The transverse-field Ising model on a triangulated polyhedron with 10 vertices, at Γ = 1

With Pauli matrices on 10 sites, H = C − Γ Σ Xᵢ and C = Σ J ZᵢZⱼ over 24 bonds:
J = 2 on 1–8, 3–8, 8–10
J = 1 on 1–5, 1–7, 2–3, 2–4, 2–8, 3–4, 5–7, 6–9, 6–10, 7–8, 8–9, 9–10
J = −1 on 1–2, 2–5, 3–9, 4–5, 4–6, 4–9, 5–6, 6–7, 7–10
Bound the lowest energy E₀.

Bounds are rounded outwards (lower ones down, upper ones up), and the values g(b) are rounded down before they are summed. Errors come from the printed bounds.

C is least, −15, in 2 configurations, such as {4,5,6,8} down, which frustrates 1–7, 2–3, 2–5, 4–9, 6–7, 9–10. So −15 − 10×1 = −25 ≤ E₀ ≤ −15. Give each site half of its bonds' energy, of size at most ½Σ|J|. Xᵢ anticommutes with that, so E₀ ≥ −9×√(1² + 2.5²) − √(1² + 4.5²) ≥ −28.844. That ignores frustration. Sharing out only 0.25C, and bounding the rest by C's minimum, E₀ ≥ −0.75×15 − 9×√(1² + 0.625²) − √(1² + 1.125²) ≥ −23.369.

No off-diagonal element is positive, so E₀ ≥ min Hψ/ψ over configurations, for any ψ > 0 (Barta). Take ψ = r^(C/2) with r = 0.75. If flipping site i raises C by 2bᵢ, then Hψ/ψ = Σ g(bᵢ) with g(b) = −b/2 − 0.75ᵇ, which is at least −4.576 at b = 9, −3.634 at 7, −2.738 at 5, −1.922 at 3, −1.25 at 1, −0.834 at −1, −0.871 at −3, −1.714 at −5, −3.992 at −7, −8.819 at −9. The worst configuration at each value of C:
C | configurations | down spins of the worst | Hψ/ψ
−15 | 2 | {4,5,6,8} | g(9) + 6g(3) + 3g(1) ≥ −19.858
−13 | 6 | {2,4,5,6,8} | g(7) + 2g(5) + 2g(3) + 4g(1) + g(−1) ≥ −18.788
−11 | 18 | {2,4…8} | 3g(5) + 2g(3) + 3g(1) + 2g(−1) ≥ −17.476
−9 | 46 | {4,5,8} | g(9) + 3g(3) + 4g(1) + g(−1) + g(−3) ≥ −17.047
−7 | 78 | {2,4,5,8} | g(7) + g(5) + 2g(3) + 2g(1) + 3g(−1) + g(−3) ≥ −16.089
−5 | 114 | {2,4,6,7,8} | 2g(5) + g(3) + 4g(1) + g(−1) + 2g(−3) ≥ −14.974
−3 | 142 | {2,4,6,8} | g(7) + g(5) + g(3) + 2g(1) + 3g(−1) + g(−3) + g(−5) ≥ −15.881
−1 | 138 | {2,4,5,7,8} | 2g(5) + g(3) + g(1) + 4g(−1) + g(−3) + g(−5) ≥ −14.569
1 | 126 | {2,4,5,6} | g(5) + g(3) + 3g(1) + 3g(−1) + g(−3) + g(−7) ≥ −15.775
3 | 106 | {4,5,6} | 3g(3) + 6g(−1) + g(−9) ≥ −19.589
5 | 78 | {2,5} | g(3) + 3g(1) + 3g(−1) + 2g(−3) + g(−7) ≥ −13.908
7 | 66 | {2} | g(3) + 2g(1) + 4g(−1) + g(−3) + g(−5) + g(−7) ≥ −14.335
9 | 50 | {} | 3g(1) + 3g(−1) + 3g(−3) + g(−9) ≥ −17.684
11 | 30 | {4} | g(1) + 5g(−1) + 3g(−3) + g(−9) ≥ −16.852
13 | 18 | {2,4} | g(1) + 3g(−1) + 4g(−3) + g(−5) + g(−7) ≥ −12.942
15 | 6 | {2,3,4} | 3g(−1) + 4g(−3) + 3g(−5) ≥ −11.128
So Barta's bound is E₀ ≥ −19.858.

The eigenvector certifies −17.41285 ≤ E₀ ≤ −17.41284. It has mean X ≈ 0.46, and weight ≈ 0.47 on the 2 minima of C. Optimized Barta and Rayleigh bounds, with sizes counted after symmetry, and errors from that upper end relative to the 2.41284 that it gains below −15:
  log ψ ∝ C (1 parameter): −19.836 (100%) and −16.838 (24%)
  a weight per bond (8 parameters, 0.1 s): −17.862 (19%) and −17.219 (8.0%)
  + ZᵢZⱼ at distance 2 (15 parameters, 0.1 s): −17.612 (8.3%) and −17.354 (2.4%)
  + any function of each bᵢ (31 parameters, 0.2 s): −17.468 (2.3%) and −17.394 (0.78%)
Minimizing ⟨H⟩ subject only to ⟨O†O⟩ ≥ 0 needs no enumeration. It gives −17.947 (22%; 49 moments) with O spanned by 1 and single Paulis, −17.913 (21%; 165 moments) with bond ZZ too and −17.432 (0.79%; 1410 moments, 3 s) with all bond strings.

The two simple lower bounds at other fields, each retuned, with wC shared out among the sites and the rest bounded by C's minimum:
Γ | w | anticommutation ≥ | r | Barta ≥ | E₀ ≤
0.25 | 0.05 | −17.11 | 0.63 | −15.86 | −15.15
3 | 0.75 | −40.11 | 0.862 | −35.08 | −32.53
10 | 1 | −103.74 | 0.9513 | −101.60 | −100.79